Slicing a valley into transverse oscillators

(a) A particle in two dimensions has H = −∇² + V with V = x²/2 + (4x⁴ + 4)²y² (ħ²/2m = 1). E₀ is its lowest energy. Bound E₀ from below by solving for y at fixed x, and from above by a trial state.
(b) As in (a), with V = x² + (4x⁴ + 4)²y².

Bounds are rounded outwards (lower ones down, upper ones up). Gaps and percentages come from the rounded numbers as printed.

(a) At fixed x the y oscillator has energy at least 4x⁴ + 4. So E₀ is at least the lowest level of a particle on the line, for which now V = 4x⁴ + x²/2 + 4. Its ground state is even, so work on x > 0. For real W(x), integrating ‖ψ′ + Wψ‖² by parts gives H = A†A + U, with A = d/dx + W and U = V + W′ − W² (W(0) = 0 leaves no boundary term). As A†A ≥ 0, E₀ ≥ inf U, and a number lies under U if the difference can be written with no negative term.

With W = ax, U = 4x⁴ + (1/2 − a²)x² + a + 4, and inf U is largest near a = 1.69. For W = 3x/2,
  W′ = 3/2 and W² = 9x²/4
  U = 4x⁴ − 7x²/4 + 11/2
  U − 1359/256 = 4x⁴ − 7x²/4 + 49/256 = 4(x² − 7/32)² ≥ 0
so E₀ ≥ 1359/256 > 5.30.

With W = bx² + ax, U = (4 − b²)x⁴ − 2abx³ + (1/2 − a²)x² + 2bx + a + 4, and inf U is largest near a = 1.62 and b = 0.666. For W = 4x²/5 + 8x/5,
  W′ = 8x/5 + 8/5 and W² = 16x⁴/25 + 64x³/25 + 64x²/25
  U = 84x⁴/25 − 64x³/25 − 103x²/50 + 8x/5 + 28/5
  U − 28/5 = 84x⁴/25 − 64x³/25 − 103x²/50 + 8x/5 = x(x − 3/4)²(84x/25 + 539/260) + (529/1300)x(x − 95/92)² ≥ 0
so E₀ ≥ 28/5 = 5.6.

Upper bound, in the plane. Under ψ², let x and y be independent Gaussians with variances α and β, and means 0. The Gaussian has ⟨H⟩ = 1/(4α) + 1/(4β) + α/2 + β(1680α⁴ + 96α² + 16), and α = 1/6 and β = 1/8 give E₀ ≤ 3/2 + 2 + 1/12 + 539/216 = 1313/216 < 6.08.

So 5.60 ≤ E₀ ≤ 6.08, a gap of 8.2% of the zero-point energy. Numerically (uncertified) E₀ ≈ 5.840. On the same scale the lower bounds 5.30 and 5.60 miss it by 9.2% and 4.1%, and the upper by 4.1%. The problem on the line has its level near 5.795, so slicing causes 19% of the best lower bound's miss.

(b) At fixed x the y oscillator has energy at least 4x⁴ + 4. So E₀ is at least the lowest level of a particle on the line, for which now V = 4x⁴ + x² + 4.

With W = ax, U = 4x⁴ + (1 − a²)x² + a + 4, and inf U is largest near a = 1.80. For W = 2x,
  W′ = 2 and W² = 4x²
  U = 4x⁴ − 3x² + 6
  U − 87/16 = 4x⁴ − 3x² + 9/16 = 4(x² − 3/8)² ≥ 0
so E₀ ≥ 87/16 > 5.43.

With W = bx² + ax, U = (4 − b²)x⁴ − 2abx³ + (1 − a²)x² + 2bx + a + 4, and inf U is largest near a = 1.74 and b = 0.627. For W = x²/2 + 7x/4,
  W′ = x + 7/4 and W² = x⁴/4 + 7x³/4 + 49x²/16
  U = 15x⁴/4 − 7x³/4 − 33x²/16 + x + 23/4
  U − 91/16 = 15x⁴/4 − 7x³/4 − 33x²/16 + x + 1/16 = (x − 5/8)²(15x²/4 + 47x/16 + 37/256) + 17x/512 + 99/16384 ≥ 0
so E₀ ≥ 91/16 > 5.68.

Upper bound, in the plane. The Gaussian has ⟨H⟩ = 1/(4α) + 1/(4β) + α + β(1680α⁴ + 96α² + 16), and α = 1/6 and β = 1/8 give E₀ ≤ 3/2 + 2 + 1/6 + 539/216 = 1331/216 < 6.17.

So 5.68 ≤ E₀ ≤ 6.17, a gap of 8.2% of the zero-point energy. Numerically (uncertified) E₀ ≈ 5.945. On the same scale the lower bounds 5.43 and 5.68 miss it by 8.7% and 4.5%, and the upper by 3.8%. The problem on the line has its level near 5.903, so slicing causes 16% of the best lower bound's miss.